Smearing bounds for a quantum plasma of four species

Point charges Z fill space on a rigid background of charge density −3/(4πr_s³), with Coulomb forces, in Hartree units. We bound the ground-state energy per particle, ε, at r_s = 0.03, 0.2, 0.8 and 8.

Species | Fixed share | Z | Mass | Statistics
A | 0.2 | 2 | 1 | Fermi, four flavours
B | 0.2 | 3 | 2 | Bose
C | 0.3 | 4 | 4 | Bose
D | 0.3 | 5 | 5 | Bose

Bounds are rounded outwards (lower ones down, upper ones up) unless marked ≈, and each species' trial energy is rounded up. Gaps come from the printed numbers.

Following Lieb and Narnhofer, smear each charge over a radius R, with a share Q(y) of it within yR. By Newton's theorem that lowers the repulsion, and with the self-energies Z²α/R added the electrostatic energy is positive. Here α = (1 + ∫₀¹Q²/y² dy)/2. The background costs ZβR²/(2r_s³) more, with β = ∫₀¹y² dQ. The best R = r_s∛(Zα/β) bounds the potential energy by −cZ^(5/3)/r_s, where c = (3/2)∛(α²β).

(a) The density ∝ y³(1 + 4y²)(1 − y⁵) has Q = (143/230)y⁶ + (429/230)y⁸ − (39/115)y¹¹ − (132/115)y¹³, so Q²/y² = (20449/52900)y¹⁰ + (61347/26450)y¹² + (184041/52900)y¹⁴ − (5577/13225)y¹⁵ − (35607/13225)y¹⁷ − (56628/13225)y¹⁹ + (1521/13225)y²⁰ + (10296/13225)y²² + (17424/13225)y²⁴. Then 2α = 1 + 1859/52900 + 4719/26450 + 61347/264500 − 5577/211600 − 11869/79350 − 14157/66125 + 507/92575 + 10296/304175 + 17424/330625 = 2931908837/2555070000, and β = 429/920 + 858/575 − 33/115 − 572/575 = 3113/4600. So ∛(α/β) = 0.9465 and c ≤ 0.9094.

(b) The density ∝ (1 + y²)(1 − y⁴)/y² has Q = (105/104)y + (35/104)y³ − (21/104)y⁵ − (15/104)y⁷, so Q²/y² = 11025/10816 + (3675/5408)y² − (245/832)y⁴ − (1155/2704)y⁶ − (609/10816)y⁸ + (315/5408)y¹⁰ + (225/10816)y¹². Then 2α = 1 + 11025/10816 + 1225/5408 − 49/832 − 165/2704 − 203/32448 + 315/59488 + 225/140608 = 154178/72501, and β = 35/104 + 21/104 − 15/104 − 35/312 = 11/39. So ∛(α/β) = 1.556 and c ≤ 1.0248.

(c) The density ∝ y(1 + 3y)(1 − y²) has Q = (105/107)y⁴ + (252/107)y⁵ − (70/107)y⁶ − (180/107)y⁷, so Q²/y² = (11025/11449)y⁶ + (52920/11449)y⁷ + (48804/11449)y⁸ − (73080/11449)y⁹ − (85820/11449)y¹⁰ + (25200/11449)y¹¹ + (32400/11449)y¹². Then 2α = 1 + 1575/11449 + 6615/11449 + 16268/34347 − 7308/11449 − 85820/125939 + 2100/11449 + 32400/148837 = 6239443/4911621, and β = 70/107 + 180/107 − 105/214 − 140/107 = 115/214. So ∛(α/β) = 1.057 and c ≤ 0.9012.

The uniform ball has α = β = 3/5 and c = 9/10, the best of these. Here ⟨Z^(5/3)⟩ = 0.2 × 3.17480 + 0.2 × 6.24025 + 0.3 × 10.0794 + 0.3 × 14.6201 = 9.29286, which one radius for all would raise to ∛(⟨Z²⟩²⟨Z⟩) = ∛(14.9² × 3.7) = 9.36537. Ideal Fermi seas bound the kinetic energy by (0.2 × 0.0995119)/r_s² ≈ 0.0199024/r_s². From above, fermions take the best of a Fermi sea, a polarized one and a polarized determinant of Gaussians on a bcc lattice while bosons take a Bogoliubov state or a bcc crystal of Gaussians. The species are either mixed but independent, or apart in neutral domains, and the table has each one's energy per particle.

r_s | 0.03 | 0.2 | 0.8 | 8
ε ≥, uniform balls of one radius | −258.9 | −41.65 | −10.51 | −1.054
ε ≥, (a) | −259.6 | −41.76 | −10.54 | −1.057
ε ≥, (b) | −295.4 | −47.12 | −11.88 | −1.191
ε ≥, (c) | −257.1 | −41.38 | −10.44 | −1.047
ε ≥, uniform balls with R ∝ ∛Z | −256.7 | −41.33 | −10.43 | −1.046
A mixed | 92.3 (sea) | −0.26 (sea) | −0.72 (crystal) | −0.138 (crystal)
B mixed | −34.6 (Bogoliubov) | −7.06 (crystal) | −2.77 (crystal) | −0.348 (crystal)
C mixed | −76.6 (Bogoliubov) | −21.45 (crystal) | −6.55 (crystal) | −0.737 (crystal)
D mixed | −142.1 (crystal) | −37.77 (crystal) | −10.78 (crystal) | −1.169 (crystal)
ε ≤, mixed | −54.0 | −19.23 | −5.89 | −0.669
A apart | 448.8 (sea) | 5.19 (sea) | −0.75 (sea) | −0.261 (crystal)
B apart | −59.3 (Bogoliubov) | −10.45 (Bogoliubov) | −4.42 (crystal) | −0.617 (crystal)
C apart | −109.1 (Bogoliubov) | −28.38 (crystal) | −9.18 (crystal) | −1.062 (crystal)
D apart | −164.7 (Bogoliubov) | −48.72 (crystal) | −14.27 (crystal) | −1.570 (crystal)
ε ≤, apart | −4.2 | −24.18 | −8.06 | −0.965
best gap/(0.9⟨Z^(5/3)⟩/r_s) | 73% | 41% | 23% | 7.7%